The order of 2 forms of C₄H₇N, by two-sided energy bounds

A. Divinylamine, C₄H₇N, is the planar all-trans zigzag CH₂–CH–NH–CH–CH₂, numbered 1 to 5 in that order. Its chain bonds lie in the yz plane at ±30° to +y, with the even atoms towards +z, and all its angles are 120°. Its bonds, and their symmetric copies, are C1–C2 = 1.35, C2–N3 = 1.39, C–H = 1.09 and N–H = 1.01 Å. Its state is the lowest ¹A₁ in C₂v, from π₁² π₂² π₃².
B. C₄H₇N is the planar all-trans zigzag NH₂–CH–CH–CH–CH₂, numbered 1 to 5 in that order. Its chain bonds lie in the yz plane at ±30° to +y, with the even atoms towards +z, and all its angles are 120°. It has N1–C2 = 1.37, C2–C3 = 1.36, C3–C4 = 1.45, C4–C5 = 1.35, N–H = 1.01 and C–H = 1.09 Å. Its state is the lowest ¹A′ in Cs, from π₁² π₂² π₃².

At each geometry Ĥ is the Coulomb Hamiltonian of 6 π electrons (32 more are frozen) in 5 orbitals: the highest occupied π orbitals of restricted Hartree–Fock in cc-pVDZ, and the virtual combinations that complete the STO-3G π space by largest overlap. Its rounded integrals define a finite-basis problem, not the continuum one. Bound the energy differences, in mEh, from k Lanczos steps on each Hartree–Fock (HF) determinant. Bounds are rounded outwards. Widths are taken from the printed bounds; other table entries, intermediate steps and diagnostics use unrounded values.

As exceptions, Ritz differences, bounds on differences and percentages based on them come from bounds that are already rounded. The percentage after “at least” is rounded down.

Count each spectrum from its own HF energy (−209.957 Eh for A), so that the first Lanczos element is a₁ = 0. Later diagonal elements are a_k, and off-diagonal ones b_k. β is the second level rounded down, proved by an untimed Cholesky factorization of the whole matrix with its lowest state lifted. Percentages are the largest uncertified weights of excitations.
form | HF energy | states | second level | β | largest part of b₁² | b₁ | a₂ | b₂
A | 0 | 28 | 36% π₃ → π₅ | 331 | 31% π₂ π₃ → π₄ π₅ | 193.73 | 798.66 | 302.79
B | −7.03525 | 50 | 26% π₂ → π₄ | 287 | 24% π₂ π₃ → π₄ π₅ | 188.20 | 792.89 | 308.36

The lowest Ritz value U is an upper bound, and Temple's U − σ²/(β − U) a lower one. Lehmann's, the best from the same moments, is the lowest level after adding the diagonal element that makes β an eigenvalue. Take k = 2. For B, U = 792.89/2 − √(792.89²/4 + 188.20²) ≈ −42.40, with the residual σ = 308.36×42.40/√(188.20² + 42.40²) = 67.77, so Temple gives −42.40 − 67.77²/329.40 ≈ −56.4. Lehmann's extra element is 287 + 308.36²/(792.89 − 287 + 188.20²/287) = 438.1, which gives −54.2. For A, U = 798.66/2 − √(798.66²/4 + 193.73²) ≈ −44.51, with the residual σ = 302.79×44.51/√(193.73² + 44.51²) = 67.80, so Temple gives −44.51 − 67.80²/375.51 ≈ −56.8. Lehmann's extra element is 331 + 302.79²/(798.66 − 331 + 193.73²/331) = 488.8, which gives −54.9.

To enclose the difference between A and B (uncertified, 5.807), start from that of the HF energies, add a bound on the first one's correlation energy, and subtract the opposite bound on the second's. The correlation energies shown use Lehmann's bound:
k | ms | correlation, B | correlation, A | Ritz difference (no bound) | Temple | Lehmann | width/difference
1 | 0.3 | [−123.5, 0] | [−113.4, 0] | 7.0 | [−106.4, 130.6] | [−106.4, 130.6] | 41
2 | 0.6 | [−54.2, −42.4] | [−54.9, −44.5] | 4.9 | [−7.4, 19.0] | [−5.5, 16.8] | 3.8
3 | 0.8 | [−48.0, −46.2] | [−48.9, −47.8] | 5.44 | [4.1, 7.8] | [4.3, 7.3] | 0.52
4 | 1 | [−47.24, −46.80] | [−48.40, −48.19] | 5.65 | [5.34, 6.34] | [5.43, 6.09] | 0.11
6 | 1 | [−47.094, −47.067] | [−48.318, −48.313] | 5.79 | [5.782, 5.858] | [5.784, 5.817] | 0.0057
8 | 2 | [−47.089, −47.086] | [−48.316, −48.315] | 5.81 | [5.805, 5.811] | [5.805, 5.810] | 0.00086

Against the uncertified −47.088 and −48.316, the printed upper bounds at k = 4 are off by 0.288 and 0.126, which cancel to 0.162 in their difference. In the enclosure they add, along with Lehmann's 0.152 and 0.084, to 0.65 before its own rounding. The first row to prove that A lies above B is k = 3. Correlation within this space lowers the difference by at least 17%.

form | largest weights (uncertified) | correlation, k = 8 | above B | kJ/mol | CCSD(T), kJ/mol
A | 94% RHF and 2.3% π₂ π₃ → π₄ π₅ | [−48.316, −48.315] | [5.805, 5.810] | [15.24, 15.26] | 16.7
B | 94% RHF and 1.8% π₃² → π₄² | [−47.089, −47.086] | 0 | 0 | 0

The last column, uncertified, correlates the valence electrons in all of cc-pVDZ. It puts A 9.5% above the middle of its interval, an effect of the small space that the bounds do not cover.